Zero-point energy of ⁸⁹Y¹²⁷I from local energies

The ¹Σ⁺ state of ⁸⁹Y¹²⁷I, not rotating, is modelled in cm⁻¹ on the whole line by

H = −0.3902 d²/dx² + V, V = 27420y² − 1500y³ + 1900y⁴, y = 1 − e⁻ˣ < 1.

Here x = 1.1(r − 2.814) for a bond length r in Å, and the reduced mass 52.28 u gives the kinetic coefficient K = 0.3902. V was fitted to CCSD(T)/def2-TZVPP energies from 2.55 to 3.14 Å (rms error 0.5 cm⁻¹ about its unrounded minimum) and made to keep a single well outside that range; the rounded numbers define H.

Enclose the lowest eigenvalue E₀, and test the spectroscopic formulas for ⁸⁹Y¹²⁷I against it. All claims are about this model, not about experiment.

Bounds, including any figure marked "at least", are rounded outwards (lower ones down, upper ones up). Slacks and percentages come from the printed numbers.

Expanding, V = 27420(x² − 1.055x³ + 0.7347x⁴ + …). Perturbation theory then gives levels Y₀₀ + ωₑ(v + ½) − ωₑxₑ(v + ½)², with ωₑ = 2√(0.3902·27420) = 206.8746867, ωₑxₑ = 0.3838512 and Dunham's constant Y₀₀ = 0.0125520.

A Morse curve D(y − η)² has levels (2v + 1)√(KD)(1 − η) − K(v + ½)². With D = 27123.9 and η = 0, V minus that curve is about 296.1y² − 1500y³ + 1900y⁴, which is at least 0 (lowest at y = 0.000). So

E₀ ≥ √(0.3902·27123.9) − 0.3902/4 ≥ 102.779.

For A = d/dx + W(y), H = K A†A + U with U = V − KW² + K(1 − y)dW/dy, so E₀ ≥ min U. A linear W repeats the Morse comparison. A term wy² in W would cancel the −1500y³ at w ≈ −7.25, and keeps U bounded below for |w| < √(1900/0.3902) = 69.8. Take

W = −0.52733 + 265.135y − 7.24y²,
U ≈ 103.3472 + 0.004791y − 7.05y² − 1.962y³ + 1880y⁴.

U has minima 103.3405 at y = −0.043 and 103.3406 at y = 0.044, so E₀ ≥ 103.340. That removes 98% of the Morse bound's slack. It is still 0.014 under the best upper bound below, 103.35389291. In an uncertified grid solution the discarded K⟨A†A⟩ accounts for under 10⁻⁵ cm⁻¹, and the rest is the mean of U above the bound.

From above, take φ = exp(−264.66x − 265.2e⁻ˣ). Integrating by parts, 530.4⟨yⁿ⁺¹⟩ = (1.08 − n)⟨yⁿ⟩ + n⟨yⁿ⁻¹⟩, so ⟨y⟩ = 0.002036, ⟨y²⟩ = 0.0018856767, ⟨y³⟩ = 4.407×10⁻⁶ and ⟨y⁴⟩ = 1.0650×10⁻⁵. The kinetic energy is 0.3902·264.66/2, and

E₀ ≤ ⟨H⟩ ≈ 51.635166 + 51.705254 − 0.006611 + 0.020234, at most 103.35405.

The local energy Hφ/φ ≈ 103.3673 + 8.278y − 23.17y² − 1500y³ + 1900y⁴ has variance σ² = 0.095277. Also V ≥ 27100y², which puts E₁ above 307.6. Temple's inequality, E₀ ≥ ⟨H⟩ − σ²/(E₁ − ⟨H⟩), then lowers ⟨H⟩ by 0.095277/(307.6 − 103.35405) ≈ 0.000466, to E₀ ≥ 103.35357.

Now multiply φ by a polynomial F(y). Any positive ψ gives Barta's bound E₀ ≥ min Hψ/ψ, which is the factorization with W = −ψ′/ψ; a linear program chooses F for it. Temple's bound uses the F of lowest energy (Ritz's). Each slack is the distance below 103.35389291, relative to the anharmonic shift |E₀ − ωₑ/2| = 0.0835.

degree ≤ | Barta | slack | Temple | slack | Ritz (upper) | time
0 | 22.231 | 97200% | 103.35357 | 0.39% | 103.35405 | 300 ms
2 | 101.295 | 2470% | 103.35358 | 0.37% | 103.35405 | 400 ms
4 | 103.342 | 14% | 103.35389289 | 2.4×10⁻⁵% | 103.35389291 | 500 ms
6 | 103.353880 | 0.015% | 103.35389290 | 1.2×10⁻⁵% | 103.35389291 | 900 ms
8 | 103.35389223 | 0.00081% | 103.35389290 | 1.2×10⁻⁵% | 103.35389291 | 1.1 s

Barta's certificate for degree ≤ 4 is F = 1 − 0.0128y + 0.026y² + 2.42y³ + 1.53y⁴. Its local energy dips to 228 at y = −1.065, 103.3422 at y = −0.041 and 103.3421 at y = 0.043, while φ has an rms width of 0.043 in y. Sturm's theorem shows that neither F nor (H − 103.342)(Fφ)/φ has a root with y ≤ 1.

Barta's bound passes Temple's for φ alone at degree 6. For ⁸⁹Y¹²⁷I the best enclosure is 103.35389290 ≤ E₀ ≤ 103.35389291 cm⁻¹. Hence ωₑ/2 = 103.4373 is too high by at least 0.083, ωₑ/2 − ωₑxₑ/4 = 103.3414 is too low by at least 0.012 and ωₑ/2 − ωₑxₑ/4 + Y₀₀ = 103.3539326 is too high by at least 3.9×10⁻⁵.

Gaps and ratios use the printed bounds unless stated. Intermediate decimals and uncertified values are each rounded from full precision. The final lower bound is the table's at degree 6, and the worked certificates are lower rungs.